¹¹Be in the p3/2–p1/2 shell model with pairing and quadrupole forces, spin 3/2

¹¹Be is modelled as two protons and five neutrons outside an inert ⁴He core, in the finite basis of the orbits 0p3/2 and 0p1/2 at ε = 0 and 3 MeV. They interact only through isovector pairing of time-reversed states, with G = 1.5 MeV (so that a J = 0 pair in one orbit gains (j + ½)G), and the force −1.5 MeV·(r₁r₂/b²)² P₂(cos θ₁₂) between distinct nucleons, for oscillator orbitals of length b. Bound E, the lowest of the 8 levels with spin I = 3/2.

After allowing for any numerical error, bounds are rounded outwards (lower ones down, upper ones up). Gaps come from the printed numbers, and each set of other percentages is rounded to sum to 100%, counting any unlisted rest.

Diagonal elements of the interaction V, in MeV:
p3/2–p3/2, J = 0…3: −4.88, −0.38, 1.13, −0.38
p3/2–p1/2, J = 1, 2: −1.88, −0.38 (T = 0) and 1.88, 0.38 (T = 1)
p1/2–p1/2, J = 0, 1: −1.50, 0
Between J = 0 pairs in p3/2, p1/2, V ≈ [−4.88, −4.77; −4.77, −1.50].

Average over all determinants of protons (p3/2)², neutrons (p3/2)⁴ (p1/2)¹. Pair counts times means of the unrounded V, isospin 0 then 1, are 5·(−0.375) + 10·0.125 for p3/2–p3/2 and 1·(−0.938) + 5·0.938 for p3/2–p1/2. With Σε = 3, this centroid, taken without regard to spin, is 6.13.

H is the sum over 21 pairs of V + (ε₁ + ε₂)/6, whose lowest eigenvalues, with their (J, T), are at least −7.938 (0, 1), −3.430 (1, 0), −0.376 (3, 0) and −0.069 (2, 1). So E ≥ 21·(−7.938) ≥ −166.70. By Sasaki's bound one pair state holds at most (7 − 1)/2 = 3 pairs, so filling the multiplets gives E ≥ 9·(−7.938) + 9·(−3.430) + 3·(−0.376) ≥ −103.44.

Minimizing ⟨H⟩ over two-body density matrices that obey necessary conditions gives a lower bound. Coupled to good angular momentum, the matrix has 15 entries, with ⟨I²⟩ = 15/4 (which fixes the spin only on average) and ⟨T²⟩ ≥ 15/4. D, Q and G require ⟨O†O⟩ ≥ 0 for O = aa, a†a† and a†a, and T1 and T2 require ⟨O†O + OO†⟩ ≥ 0 for a†a†a† and a†a†a, in blocks labelled by the rank and isospin of O. Where a row's optimum clearly violates a block not yet imposed, one is named. The last row gives up isospin averaging, to fix exactly Z = 2 valence protons.
conditions | blocks, largest size | E ≥ | gap | violated eigenvalue | time
D | 6, 3 | −81.63 | 1565% | G(1, 0): −3.0 | 10 ms
DQ | 12, 3 | −36.21 | 703% | G(1, 0): −1.1 | 20 ms
DG | 14, 4 | −9.25 | 192% | Q(1, 0): −0.17 | 20 ms
DQG | 20, 4 | −6.06 | 131% | T2(3/2, 1/2): −0.12 | 20 ms
+T1 | 27, 5 | −5.18 | 115% | T2(3/2, 1/2): −0.088 | 30 ms
+T2 | 36, 17 | −3.89 | 90% | – | 60 ms
+sharp Z | 40, 33 | −0.14 | 19% | – | 0.1 s
From above, diagonalization (15 states, 20 ms) gives 0.86. So −0.14 ≤ E ≤ 0.86 MeV, with the lower bound from the +sharp Z row, whose own certificate isn't printed. Gaps to that upper bound are shares of 5.27 MeV, the trial state's gain below the centroid.

In the trial state, the DQG certificate's squares make up its gap of 6.92 MeV (G 64%, Q 34%, D 2%). Of its 8 G blocks, these matter most. Listed, from unrounded values, are the lowest eigenvalue at the DQ optimum, the MeV lost if the block is dropped, its squares' value in the trial state, and the main transitions in its leading square.
block | eigenvalue | loss | value | transitions
(1, 0) | −1.06 | 13 | 2.22 | 57% p1/2→p3/2, 24% p3/2→p1/2, 12% p1/2→p1/2
(2, 0) | −0.57 | 2.4 | 0.99 | 68% p1/2→p3/2, 32% p3/2→p1/2
(3, 0) | −0.22 | 0.70 | 1.20 | 100% p3/2→p3/2

The orbits' occupations (uncertified), and the number of pairs in the fullest J = 0 isotriplet:
optimum | p3/2 | p1/2 | pairs
DQ | 5.00 | 2.00 | 5.85
DQG | 5.10 | 1.90 | 2.57
+T1 | 5.23 | 1.77 | 2.48
+T2 | 5.33 | 1.67 | 2.17
diagonalization | 4.78 | 2.22 | 1.88

The lowest level of each of these spins, with the same H, has these two lower bounds and upper bound:
I | DQG | +T2, proton number fixed exactly | E ≤
1/2 | −7.91 | −1.98 | −1.80
3/2 | −6.06 | −0.14 | 0.86
5/2 | −2.89 | 3.88 | 5.56
7/2 | 3.46 | 10.77 | 10.78
Above the I = 1/2 level, I = 3/2 lies at 1.66 to 2.84, I = 5/2 lies at 5.68 to 7.54 and I = 7/2 lies at 12.57 to 12.76 MeV.